Proving the ground-state spin of a seven-site cluster with 16 bonds as a site energy varies

The seven sites have one orbital each, and the 16 bonds are 1–2–…–7, 1–3, 1–4, 1–5, 1–6, 1–7, 2–4, 2–5, 2–6, 2–7 and 3–7. The Hamiltonian is H = −t Σ hᵢⱼ + Σ εᵢnᵢ + U Σ nᵢ↑nᵢ↓, where hᵢⱼ = Σσ (c†ᵢσ cⱼσ + h.c.) hops along a bond. Here t = −1 and U = 4, so energies are in units of |t|. The site energy εᵢ is −1 on sites 1 and 2, and 0 elsewhere.

Let H(λ) be this Hamiltonian with the energy of sites 1 and 2 lowered by λ. E(S) is the finite model's lowest energy with six electrons and total spin S. Which spin is lowest at each point of 1 ≤ λ ≤ 3?

Lower bounds are rounded down, intervals where the spin is proved are rounded inwards, and those that contain a crossing outwards. Percentages come from the printed intervals.

Values on a grid prove nothing in between, but each E is a minimum of functions linear in λ, and so is concave. It therefore lies above the chord through any two lower bounds, between their points, and below the straight line ⟨H(λ)⟩ of any one trial state, whose slope is that state's occupation of the shifted sites, with a minus sign. The lower bounds below come from verified Cholesky factorizations (the numbers of multiplets are 490 for S = 0 and 588 for S = 1; 1.2 s in all), and the lines from the lowest state at each point, rounded upwards.

λ | E(0) ≥ | line above E(0) | E(1) ≥ | line above E(1) | other spins ≥
1 | −10.3935 | −8.1961 − 2.1973λ | −10.3073 | −8.1179 − 2.1893λ | −9.2347
1.5 | −11.5072 | −8.1215 − 2.257λ | −11.4182 | −8.0372 − 2.2539λ | −10.2819
1.8 | −12.1896 | −8.0638 − 2.292λ | −12.1134 | −6.4729 − 3.1335λ | −10.9339
1.89 | −12.3963 | −8.0447 − 2.3023λ | −12.3961 | −6.4472 − 3.1474λ | −11.1328
2 | −12.6503 | −8.0203 − 2.3149λ | −12.7432 | −6.4146 − 3.1642λ | −11.3780
3 | −15.6313 | −5.7623 − 3.2896λ | −15.9796 | −6.0645 − 3.3049λ | −13.7595

The lines above E(1) from λ = 2 and 3 meet at λ ≈ 2.48827, at a height of −14.2880. The nearest rival chord, under E(0), is at −14.1058 there and clears both ends too, so S = 1 on that whole interval. Between λ = 2 and 1.89, the chord under E(0) minus the line −6.4146 − 3.1642λ above E(1) goes from 0.0927 to −0.001362, which gives S = 1 from 2 down to 1.892. The points were chosen one at a time, each near the middle of a long stretch that was still open. Using every interval's chords and the lines from its two ends, they decide this much:

point added | proved | share of the range left open
1 and 3 | S = 0 on (1, 1.13); S = 1 on (2.5, 3) | 69%
2 | S = 0 on (1, 1.36); S = 1 on (1.9, 3) | 27%
1.5 | S = 0 on (1, 1.72); S = 1 on (1.9, 3) | 9.0%
1.8 | S = 0 on (1, 1.8886); S = 1 on (1.8921, 3) | 0.18%
1.89 | S = 0 on (1, 1.8899); S = 1 on (1.8907, 3) | 0.040%

The singlet and the triplet cross somewhere in 1.8899 ≤ λ ≤ 1.8907. At λ = 1.89 their lines' slopes are −2.3023 and −3.1474, so raising λ favours the triplet.